Free energy of the spin-½ XY ferromagnet in a field on the star (3.12.12) lattice at T = 3

The infinite star (3.12.12) lattice has sites A to F in each cell (x,y). The bonds are A–B, A–C, A–F(0,−1), B–C, B–E(−1,0), C–D, D–E, D–F, E–F and their translates, where a bare letter means cell 0. Each site has Pauli matrices X, Y, Z, and H is the sum of −XᵢXⱼ − YᵢYⱼ over bonds and −3 Zᵢ over sites. Bound f = −T ln tr e^(−H/T) per site.

Bounds are rounded outwards (lower ones down, upper ones up). Gaps and their scale Δ come from the printed numbers, and Δ is rounded up.

Cover the lattice with copies of a tile of N sites. The product of their Gibbs states gives Nf ≤ −T ln tr e^(−H_tile/T) + ⟨cut bonds⟩ (Gibbs–Bogoliubov). For a lower bound, put bonds related by H's symmetries in one class, and divide each coupling in the tile by the share of its class that the tiles keep. H is then the mean of that tiling's symmetric images, and as f is concave in H, Nf is at least the scaled tile's free energy.

The tile 1 = A, 2 = B, 3 = C, 4 = D, 5 = E, 6 = F has the trace e^(6) + e^(5.61) + e^(5.15) + e^(4.78) + e^(3.72) + … ≈ 1290.3, and the cut bonds average zero, so f ≤ −3.5813. Scaling 3–4 by 3 makes the trace e^(6.49) + e^(6) + e^(5.52) + e^(4.97) + e^(4.83) + … ≈ 1973.4, so f ≥ −3.7938.

These are the bounds from the most compact tiles found, with times that leave out that search.
N | bonds kept | f ≥ | f ≤ | time
6 | 7 of 9 | −3.7938 | −3.5813 | 0.02 s
12 | 15 of 18 | −3.7116 | −3.5941 | 2 s

Now order the sites by y, then x, then letter. Give each a shield, a few earlier sites, and let h be its bonds to earlier sites plus its field. By strong subadditivity, f is at least the mean over sites of ⟨h⟩ − T[S(site and shield) − S(shield)]. Each term alone is at least −T ln λmax(R), where R is e^(−h/T) traced over the site.
A has the earlier neighbour F(0,−1), and R has eigenvalues 3.273, 3.440. Its shield then grows by E(−1,0), F(1,−1), F(−1,0).
B has the earlier neighbours A, E(−1,0), and R has eigenvalues 3.086, 3.475, 3.817, 4.206. Its shield then grows by F(1,−1), F(−1,0).
C has the earlier neighbours B, A, and R has eigenvalues 3.086, 3.475, 3.817, 4.206. Its shield then grows by F(1,−1), F(−1,0).
D has the earlier neighbour C, and R has eigenvalues 3.273, 3.440. Its shield then grows by F(1,−1), F(−1,0), F(2,−1).
E has the earlier neighbour D, and R has eigenvalues 3.273, 3.440. Its shield then grows by F(1,−1), F(2,−1), F(−1,0).
F has the earlier neighbours E, D, and R has eigenvalues 3.086, 3.475, 3.817, 4.206. Its shield then grows by F(−1,0), F(2,−1).
So −(1/2) ln(3.440 × 4.206 × 4.206 × 3.440 × 3.440 × 4.206) gives f ≥ −4.01. The Markov entropy decomposition instead minimizes that mean over density matrices that agree wherever their images under H's symmetries overlap, with shields grown to k sites. Its gap to the best tiling's f ≤ −3.5941 is given relative to Δ = 1.57, the most that the best lower bound lets f lie below −T ln 2.
k | unknown averages | f ≥ | gap/Δ | time
1 | 13 | −3.6668 | 4.6% | 0.2 s
2 | 31 | −3.6439 | 3.2% | 0.2 s
3 | 173 | −3.6438 | 3.2% | 0.5 s
4 | 657 | −3.6423 | 3.1% | 2 s

These are some uncertified averages in the density matrices that attain those bounds, with a dash where none of them holds the sites.
average | k = 1 | k = 2 | k = 4
⟨XX⟩ on A, B | 0.220 | 0.209 | 0.207
⟨XX⟩ on A, F(0,−1) | 0.208 | 0.176 | 0.173
⟨Z⟩ on A | 0.637 | 0.645 | 0.646
⟨XX⟩ on A, E(−1,0) | 0.324 | 0.068 | 0.063
⟨XX⟩ on F(0,−1), E(−1,0) | – | 0.026 | 0.019
⟨XX⟩ on D, F(1,−1) | – | 0.024 | 0.006
⟨XX⟩ on C, F(1,−1) | – | 0.060 | 0.002

For comparison, the high-temperature series −T ln 2 − 6T⁻¹ − (2/3)T⁻² + (43/2)T⁻³ is no bound. It is set beside the bounds on f here.
T | k = 3 ≥ | tiles ≤ | series
12 | −8.811 | −8.790 | −8.810
6 | −5.091 | −5.056 | −5.078
3 | −3.644 | −3.594 | −3.357
3/2 | −3.211 | −3.153 | 1.034
3/4 | −3.084 | −3.034 | 41.258